Anticommutation bounds for the Kitaev model on a 16-site fragment of the honeycomb lattice

With Pauli matrices X, Y, Z on 16 sites, H is the sum of
−XᵢXⱼ on i–j = 2–6, 3–4, 5–9, 7–11, 8–12, 10–14
−3YᵢYⱼ on i–j = 3–7, 4–8, 6–10, 9–13, 11–12, 14–16
−ZᵢZⱼ on i–j = 1–3, 5–6, 8–9, 11–15, 13–14
Bound its lowest eigenvalue E₀.

Bounds are rounded outwards (lower ones down, upper ones up). Percentages come from the printed bounds.

The 17 terms alone give E₀ ≥ −11×1 − 6×3 = −29. If strings P anticommute in pairs, (Σ cP)² = Σ c². Split H into such groups, and add up their minima:
  −X₂X₆ − 3Y₆Y₁₀ − Z₅Z₆ ≥ −√11
  −X₃X₄ − 3Y₃Y₇ − Z₁Z₃ ≥ −√11
  −X₅X₉ − 3Y₉Y₁₃ ≥ −√10
  −X₇X₁₁ − 3Y₁₁Y₁₂ − Z₁₁Z₁₅ ≥ −√11
  −X₈X₁₂ − 3Y₄Y₈ − Z₈Z₉ ≥ −√11
  −X₁₀X₁₄ − 3Y₁₄Y₁₆ − Z₁₃Z₁₄ ≥ −√11
So E₀ ≥ −5×√11 − √10 ≥ −19.746.

Halving some terms between two groups does better:
  −X₂X₆ − 3Y₆Y₁₀ − Z₅Z₆ ≥ −√11
  −X₃X₄ − 3Y₃Y₇ − Z₁Z₃ ≥ −√11
  −X₅X₉ − 3Y₉Y₁₃ − 0.5Z₈Z₉ ≥ −√10.25
  −X₇X₁₁ − 3Y₁₁Y₁₂ − Z₁₁Z₁₅ ≥ −√11
  −X₈X₁₂ − 3Y₄Y₈ − 0.5Z₈Z₉ ≥ −√10.25
  −X₁₀X₁₄ − 3Y₁₄Y₁₆ − Z₁₃Z₁₄ ≥ −√11
So E₀ ≥ −4×√11 − 2×√10.25 ≥ −19.670.

From above, take a stabilizer state with Y₃Y₇ = Y₄Y₈ = Y₆Y₁₀ = Y₉Y₁₃ = Y₁₁Y₁₂ = Y₁₄Y₁₆ = +1. The other 11 terms average 0, as each anticommutes with one of these (X₂X₆ with Y₆Y₁₀, X₃X₄ with Y₃Y₇, X₅X₉ with Y₉Y₁₃, X₇X₁₁ with Y₃Y₇, X₈X₁₂ with Y₄Y₈, X₁₀X₁₄ with Y₆Y₁₀, Z₁Z₃ with Y₃Y₇, Z₅Z₆ with Y₆Y₁₀, …). So E₀ ≤ −6×3 = −18.

A Lanczos vector on 65,536 states certifies E₀ ≤ −19.36136. Relative to that upper bound, the groups are 1.6% off and the stabilizer state 7.0%. A moment bound minimizes ⟨H⟩ requiring only ⟨O†O⟩ ≥ 0, for O in the span of 1 and:
  the 48 single Paulis (17 moments after symmetry): no gain over −29
  the 17 terms, knowing only which anticommute (Lovász): E₀ ≥ −19.670, 1.6% off
  the terms, with their true products (129 moments): E₀ ≥ −19.670, 1.6% off
  + all strings on a site or bond (157 moments, 0.1 s): E₀ ≥ −19.670, 1.6% off
  + products of touching terms (349 moments, 0.2 s): E₀ ≥ −19.36224, 0.0045% off
  + products of any two terms (1573 moments, 3 s): E₀ ≥ −19.36137, <0.001% off

Uncertified means of each type of term:
term | Lovász | last relaxation | a ground state
XX | 0.305 | 0.240 | 0.240
YY | 0.916 | 0.925 | 0.925
ZZ | 0.273 | 0.257 | 0.257